Two charged anyons with statistics parameter 1/3 in a trap, between two solvable couplings

Two anyons in a plane gain the phase exp(iπα), α = 1/3, on exchange, and their wavefunction vanishes at contact. They have H = ½(p₁² + p₂² + r₁² + r₂²) + V in oscillator units, with V = 13/r at distance r. E is the lowest level with relative angular momentum 2 + α and an unexcited centre of mass.

Bounds are rounded outwards (lower ones down, upper ones up), and λ's fraction of the way between the solvable couplings is rounded down. Relative errors come from the printed numbers.

Write the state as f(r) times the free r^(7/3) exp(−r²/4). On f, H = 13/3 + K + V, and means ⟨…⟩ have the weight r^(17/3) exp(−r²/2). Here Krᵏ = k rᵏ − k(k + 14/3) rᵏ⁻². With V = λ/r and ε = E − 13/3, f = Σcₖrᵏ needs k(k + 14/3)cₖ = λcₖ₋₁ + (k − 2 − ε)cₖ₋₂, with c₀ = 1.

To end at degree 4 the series needs ε = 4, and then c₁ = (3/17)λ, c₂ = −3/10 + (9/680)λ², c₃ = −(141/3910)λ + (9/15640)λ³, c₄ = 9/520 − (1467/813280)λ² + (27/1626560)λ⁴ and c₅ = (32553/29481400)λ − (1161/23585120)λ³ + (81/235851200)λ⁵. The largest zero of c₅, λ² = 215/3 + √1921, λ ≈ 10.74690, gives the nodeless ground state f ≈ 1 + 1.897r + 1.229r² + 0.3267r³ + 0.03040r⁴.

To end at degree 5 the series needs ε = 5, and then c₁ = (3/17)λ, c₂ = −3/8 + (9/680)λ², c₃ = −(147/3128)λ + (9/15640)λ³, c₄ = 27/832 − (1017/406640)λ² + (27/1626560)λ⁴, c₅ = (123399/47170240)λ − (891/11792560)λ³ + (81/235851200)λ⁵ and c₆ = −27/53248 + (18567/232222720)λ² − (189/131256320)λ⁴ + (81/15094476800)λ⁶. The largest zero of c₆, λ ≈ 13.93082, gives likewise f ≈ 1 + 2.458r + 2.194r² + 0.9011r³ + 0.1723r⁴ + 0.01237r⁵.

ε(λ) is concave, being a minimum of linear functions, and λ = 13 lies at least 0.70764 of the way from 10.74690 to 13.93082, so ε ≥ 4 + 0.70764 ≥ 4.7076. The two exact states, used as trial states, give the tangents 4 + 2.2531 × 0.323826 ≤ 4.7297 and 5 − 0.93082 × 0.305004 ≤ 4.7161, whose slopes are their means of 1/r. The chord can be rescaled. Give the first problem 0.3 of the relative kinetic energy and 0.257 of the trap, and the second the rest. They use 10.74690(0.3³ × 0.257)^¼ + 13.93082(0.7³ × 0.743)^¼ ≈ 12.9998 of λ, so ε ≥ (22/3)√(0.3 × 0.257) + (25/3)√(0.7 × 0.743) − 10/3 ≥ 4.7127.

At λ = 13 itself, take ε = 4.702, the best from a scan, and stop at degree 5, working with exact coefficients and rounding only for display:
f ≈ 1 + (39/17)r + 1.8841r² + 0.69568r³ + 0.11403r⁴ + 0.0061721r⁵
(K + V − 4.702)f ≈ 0.0001892r⁴ + 0.001839r⁵.
Both are positive, so Barta gives ε ≥ 4.702.
With 4.873 and degree 4:
f ≈ 1 + (39/17)r + 1.8713r² + 0.67138r³ + 0.096683r⁴
(K + V − 4.873)f ≈ −0.0006099r³ − 0.08440r⁴.
Their signs differ everywhere, so the mean energy is lower and ε ≤ 4.873.

⟨Krᵏ⟩ = 0 and ⟨r⟩ = μ = √2 Γ(23/6)/Γ(10/3) ≈ 2.487298 give ⟨r²⟩ = 20/3, ⟨r³⟩ = (23/3)μ, ⟨r⁴⟩ = 520/9, ⟨r⁵⟩ = (667/9)μ, ⟨r⁶⟩ = 16640/27, ⟨r⁷⟩ = (23345/27)μ and ⟨r⁸⟩ = 632320/81, and so on. So Barta's unrounded f has ⟨f²⟩ ≈ 2434.7, mean 4.702 + 0.01176397 and variance 2.922×10⁻⁵. The series ends at degree 6 with one change of sign at λ ≈ 11.28, where the second level is therefore at least 6, and it rises with λ, so Temple subtracts 2.922×10⁻⁵/(6 − 4.71376397).

Against the estimate ε ≈ 4.71374791 from 14 powers:
method | ε | relative error
chord | ≥ 4.7076 | 0.13%
rescaled chord | ≥ 4.7127 | 0.022%
series of degree 5 | ≥ 4.702 | 0.25%
Temple | ≥ 4.7137412 | 0.00014%
better tangent | ≤ 4.7161 | 0.050%
series of degree 4 | ≤ 4.873 | 3.4%
mean of Barta's f | ≤ 4.713764 | 0.00034%
Hence 9.0470745 ≤ E ≤ 9.047098.